Ising chain, with J₁, J₂, J₃, K, L and h

An infinite chain has spins σ = ±1. The energy is the sum over i of w = J₁σᵢ₋₁σᵢ + J₂σᵢ₋₂σᵢ + J₃σᵢ₋₃σᵢ + Kσᵢ₋₃σᵢ₋₂σᵢ₋₁σᵢ + Lσᵢ₋₄σᵢ₋₃σᵢ₋₁σᵢ − hσᵢ. Bound the least energy per site, E₀, over all sequences, for (J₁, J₂, J₃, K, L, h) = (7, −6, 8, 3, 5, 24), (−4, 1, 3, 1, 1, 3) and (1, 3, 3, −2, −1, 8).

A sequence is a walk v → v′ on 16 states, the last four symbols, and w(x) is the cost of appending x. For any function u, u(v′) − u(v) telescopes, so E₀ ≥ min [w + u(v′) − u(v)] over all steps. Any cycle's mean cost is an upper bound, and the best u reaches the minimum mean cycle.

For (7, −6, 8, 3, 5, 24), no step is cheaper than appending + to −−+−, so E₀ ≥ −7 − 6 − 8 + 3 − 5 − 24 = −47. Howard's policy iteration chooses one step p from each state, at first the cheapest. It keeps the best cycle, reroutes the states that miss it, and solves u(v) = w − (cycle mean) + u(v′) along p. The next round takes the steps of least w + u(v′). The table gives each round's p, after rerouting, and its u.

v | w(+) | w(−) | p₁ | u₁ | p₂ | u₂ | p₃ | u₃ | p₄ | u₄
++++ | −7 | 7 | + | 0 | − | 10 | − | 0 | − | 0
+++− | −37 | 37 | + | −66 | + | −10 | + | −122/5 | + | −26
++−+ | −1 | 1 | + | −36 | − | 14 | + | −24/5 | − | −8
++−− | −19 | 19 | + | −58 | + | 18 | + | −82/5 | + | −10
+−++ | −39 | 39 | + | −42 | + | −6 | + | −106/5 | + | −18
+−+− | −37 | 37 | + | −76 | + | 0 | + | −172/5 | + | −28
+−−+ | −21 | 21 | + | −46 | − | 24 | + | −74/5 | + | −10
+−−− | −31 | 31 | + | −60 | + | −4 | + | −92/5 | + | −20
−+++ | −17 | 17 | + | −10 | − | 20 | + | 2/5 | + | 2
−++− | −27 | 27 | + | −56 | + | 0 | + | −72/5 | + | −16
−+−+ | −11 | 11 | + | −46 | − | 24 | + | −74/5 | + | −10
−+−− | −9 | 9 | + | −48 | + | 28 | − | 8 | + | 0
−−++ | −29 | 29 | + | −32 | + | 4 | + | −56/5 | + | −8
−−+− | −47 | 47 | + | −86 | + | −10 | + | −222/5 | + | −38
−−−+ | −11 | 11 | + | −36 | − | 14 | + | −24/5 | − | −8
−−−− | −41 | 41 | + | −70 | + | −14 | + | −142/5 | + | −30

Gaps are relative to the full range of the energy per site, from the minimum to the maximum mean cycle, 60.
Round 1: repeating (+) gives E₀ ≤ −7. The worst step, ++++ → +++−, gives E₀ ≥ 7 − 66 = −59, a gap of 87%.
Round 2: repeating (+−) gives E₀ ≤ −13. A worst step, +−−+ → −−++, gives E₀ ≥ −21 + 4 − 24 = −41, a gap of 47%.
Round 3: repeating (−++++) gives E₀ ≤ −87/5. The worst step, −+−− → +−−+, gives E₀ ≥ −9 − 74/5 − 8 = −159/5, a gap of 24%.
Round 4: repeating (−+−++++) gives E₀ ≤ −19. Take u = u₄. Then no excess Δ = w + u(v′) − u(v) + 19 is negative:

v | u | Δ(+) | Δ(−)
++++ | 0 | 12 | 0
+++− | −26 | 0 | 72
++−+ | −8 | 8 | 0
++−− | −10 | 0 | 28
+−++ | −18 | 0 | 60
+−+− | −28 | 0 | 84
+−−+ | −10 | 0 | 12
+−−− | −20 | 0 | 40
−+++ | 2 | 0 | 8
−++− | −16 | 0 | 52
−+−+ | −10 | 0 | 12
−+−− | 0 | 0 | 8
−−++ | −8 | 0 | 40
−−+− | −38 | 0 | 104
−−−+ | −8 | 8 | 0
−−−− | −30 | 0 | 60

Δ vanishes along +−+− → −+−+ → +−++ → −+++ → ++++ → +++− → ++−+ → +−+−, which repeats (++++−+−), so E₀ = (3J₂ − J₁ − J₃ − K − 5L − 3h)/7 = −19. No other cycle ties. A cheapest fault, …(++++−+−) +++−+− (++++−+−)…, pays 8 on −+++ → +++−. Now vary J₂ alone. As E₀ is concave, certificates at the crossings and limits (not shown) prove the whole table.

a ground state | E₀ | range
(+−) | J₂ − 7 | J₂ ≤ −33/2
(++++−+−) | (3J₂ − 115)/7 | −33/2 ≤ J₂ ≤ 1
(++++−) | (J₂ − 81)/5 | 1 ≤ J₂ ≤ 6
(+++−) | −15 | 6 ≤ J₂ ≤ 13
(++−−) | −2 − J₂ | J₂ ≥ 13

For (−4, 1, 3, 1, 1, 3), no step is cheaper than appending + to +−++, so E₀ ≥ −4 + 1 − 3 − 1 − 1 − 3 = −11.

v | w(+) | w(−) | p₁ | u₁ | p₂ | u₂ | p₃ | u₃ | p₄ | u₄
++++ | −1 | 1 | + | 0 | − | 12/5 | − | 0 | − | 0
+++− | 3 | −3 | − | −24 | − | −4/5 | − | −36/7 | − | −36/7
++−+ | −5 | 5 | + | −16 | − | 32/5 | − | 4 | + | −46/7
++−− | 3 | −3 | − | −22 | − | 0 | − | −44/7 | − | −44/7
+−++ | −11 | 11 | + | −12 | − | 52/5 | + | −40/7 | + | −40/7
+−+− | 1 | −1 | − | −24 | − | −4/5 | − | −36/7 | − | −36/7
+−−+ | −11 | 11 | + | −20 | + | −2/5 | + | −74/7 | + | −74/7
+−−− | −3 | 3 | + | −20 | + | 4/5 | + | −52/7 | + | −52/7
−+++ | −3 | 3 | + | −2 | − | 22/5 | + | 8/7 | + | 8/7
−++− | 5 | −5 | − | −26 | − | −14/5 | − | −50/7 | − | −50/7
−+−+ | −7 | 7 | + | −18 | + | 28/5 | + | −60/7 | + | −60/7
−+−− | 5 | −5 | − | −24 | − | −2 | − | −58/7 | − | −58/7
−−++ | −9 | 9 | + | −10 | − | 42/5 | + | −26/7 | + | −26/7
−−+− | −1 | 1 | + | −18 | − | 6/5 | − | −22/7 | + | −38/7
−−−+ | −9 | 9 | + | −18 | + | 8/5 | + | −60/7 | + | −60/7
−−−− | −5 | 5 | + | −22 | + | −6/5 | + | −66/7 | + | −66/7

Gaps are relative to the full range, 206/21.
Round 1: repeating (+) gives E₀ ≤ −1. The worst step, ++++ → +++−, gives E₀ ≥ 1 − 24 = −23, a gap of 224%.
Round 2: repeating (−++−−) gives E₀ ≤ −11/5. The worst step, +−++ → −+++, gives E₀ ≥ −11 + 22/5 − 52/5 = −17, a gap of 151%.
Round 3: repeating (−−−++++) gives E₀ ≤ −29/7. The worst step, ++−+ → +−++, gives E₀ ≥ −5 − 40/7 − 4 = −103/7, a gap of 108%.
Round 4: repeating (−−−++++) gives E₀ ≤ −29/7. Take u = u₄. Then no excess Δ = w + u(v′) − u(v) + 29/7 is negative:

v | u | Δ(+) | Δ(−)
++++ | 0 | 22/7 | 0
+++− | −36/7 | 40/7 | 0
++−+ | −46/7 | 0 | 74/7
++−− | −44/7 | 20/7 | 0
+−++ | −40/7 | 0 | 96/7
+−+− | −36/7 | 12/7 | 0
+−−+ | −74/7 | 0 | 142/7
+−−− | −52/7 | 0 | 36/7
−+++ | 8/7 | 0 | 6/7
−++− | −50/7 | 68/7 | 0
−+−+ | −60/7 | 0 | 102/7
−+−− | −58/7 | 48/7 | 0
−−++ | −26/7 | 0 | 68/7
−−+− | −38/7 | 0 | 16/7
−−−+ | −60/7 | 0 | 114/7
−−−− | −66/7 | 0 | 64/7

Δ vanishes along +−−− → −−−+ → −−++ → −+++ → ++++ → +++− → ++−− → +−−−, which repeats (++++−−−), so E₀ = (3J₁ − J₂ − 5J₃ − K + 3L − h)/7 = −29/7. No other cycle ties. A cheapest fault, …(++++−−−) +++−−− (++++−−−)…, pays 6/7 on −+++ → +++−. Now vary K alone.

a ground state | E₀ | range
(+) | K − 2 | K ≤ −3
(++++−−) | (K − 12)/3 | −3 ≤ K ≤ 0
(++++−−−) | (−28 − K)/7 | 0 ≤ K ≤ 7/4
(+++−−−) | (−11 − K)/3 | 7/4 ≤ K ≤ 13/4
(+++−) | (−3 − 2K)/2 | K ≥ 13/4

For (1, 3, 3, −2, −1, 8), no step is cheaper than appending + to −−−+, so E₀ ≥ 1 − 3 − 3 − 2 − 1 − 8 = −16.

v | w(+) | w(−) | p₁ | u₁ | p₂ | u₂ | p₃ | u₃ | p₄ | u₄ | p₅ | u₅
++++ | −4 | 4 | + | 0 | + | 0 | − | 48/5 | − | 48/5 | − | 48/5
+++− | 0 | 0 | + | 4 | − | −12 | − | 0 | − | 0 | − | 0
++−+ | −6 | 6 | + | 0 | + | 0 | + | 56/5 | + | 44/5 | + | 44/5
++−− | −10 | 10 | + | −16 | + | −16 | + | −28/5 | + | −28/5 | + | −28/5
+−++ | −4 | 4 | + | 2 | + | 2 | − | 58/5 | + | 46/5 | + | 46/5
+−+− | −12 | 12 | + | −6 | + | −6 | + | 34/5 | + | 22/5 | + | 22/5
+−−+ | −14 | 14 | + | −10 | + | −10 | + | −6/5 | + | −6/5 | + | −6/5
+−−− | −14 | 14 | + | −22 | + | −22 | + | −58/5 | + | −58/5 | + | −58/5
−+++ | −2 | 2 | + | 2 | + | 2 | − | 38/5 | − | 38/5 | − | 38/5
−++− | −2 | 2 | + | 2 | − | −10 | − | 2 | − | 2 | − | 2
−+−+ | −4 | 4 | + | 2 | + | 2 | + | 66/5 | + | 54/5 | + | 54/5
−+−− | −12 | 12 | + | −18 | + | −18 | + | −38/5 | + | −38/5 | + | −38/5
−−++ | −6 | 6 | + | 0 | + | 0 | + | 36/5 | + | 36/5 | + | 36/5
−−+− | −10 | 10 | + | −4 | + | −4 | + | 44/5 | − | 8 | + | 32/5
−−−+ | −16 | 16 | + | −12 | + | −12 | + | −16/5 | + | −16/5 | + | −16/5
−−−− | −12 | 12 | + | −20 | + | −20 | + | −48/5 | + | −48/5 | + | −48/5

Gaps are relative to the full range, 88/5.
Round 1: repeating (+) gives E₀ ≤ −4. The worst step, +++− → ++−−, gives E₀ ≥ −16 − 4 = −20, a gap of 91%.
Round 2: repeating (+) gives E₀ ≤ −4. The worst step, −+++ → +++−, gives E₀ ≥ 2 − 12 − 2 = −12, a gap of 45%.
Round 3: repeating (−+++−) gives E₀ ≤ −28/5. The worst step, +−++ → −+++, gives E₀ ≥ −4 + 38/5 − 58/5 = −8, a gap of 14%.
Round 4: repeating (−+++−) gives E₀ ≤ −28/5. The worst step, −−+− → −+−+, gives E₀ ≥ −10 + 54/5 − 8 = −36/5, a gap of 9.1%.
Round 5: repeating (−+++−) gives E₀ ≤ −28/5. Take u = u₅. Then no excess Δ = w + u(v′) − u(v) + 28/5 is negative:

v | u | Δ(+) | Δ(−)
++++ | 48/5 | 8/5 | 0
+++− | 0 | 72/5 | 0
++−+ | 44/5 | 0 | 36/5
++−− | −28/5 | 0 | 48/5
+−++ | 46/5 | 0 | 12/5
+−+− | 22/5 | 0 | 28/5
+−−+ | −6/5 | 0 | 136/5
+−−− | −58/5 | 0 | 108/5
−+++ | 38/5 | 28/5 | 0
−++− | 2 | 52/5 | 0
−+−+ | 54/5 | 0 | 16/5
−+−− | −38/5 | 0 | 68/5
−−++ | 36/5 | 0 | 32/5
−−+− | 32/5 | 0 | 8/5
−−−+ | −16/5 | 0 | 156/5
−−−− | −48/5 | 0 | 88/5

Δ vanishes along ++−− → +−−+ → −−++ → −+++ → +++− → ++−−, which repeats (+++−−), so E₀ = (J₁ − 3J₂ − 3J₃ + K + L − h)/5 = −28/5. No other cycle ties. A cheapest fault, …(+++−−) ++++−− (+++−−)…, pays 28/5 on −+++ → ++++. Now vary h ≥ 0 alone.

a ground state | E₀ | range
(+++−−) | (−20 − h)/5 | 0 ≤ h ≤ 10
(+) | 4 − h | h ≥ 10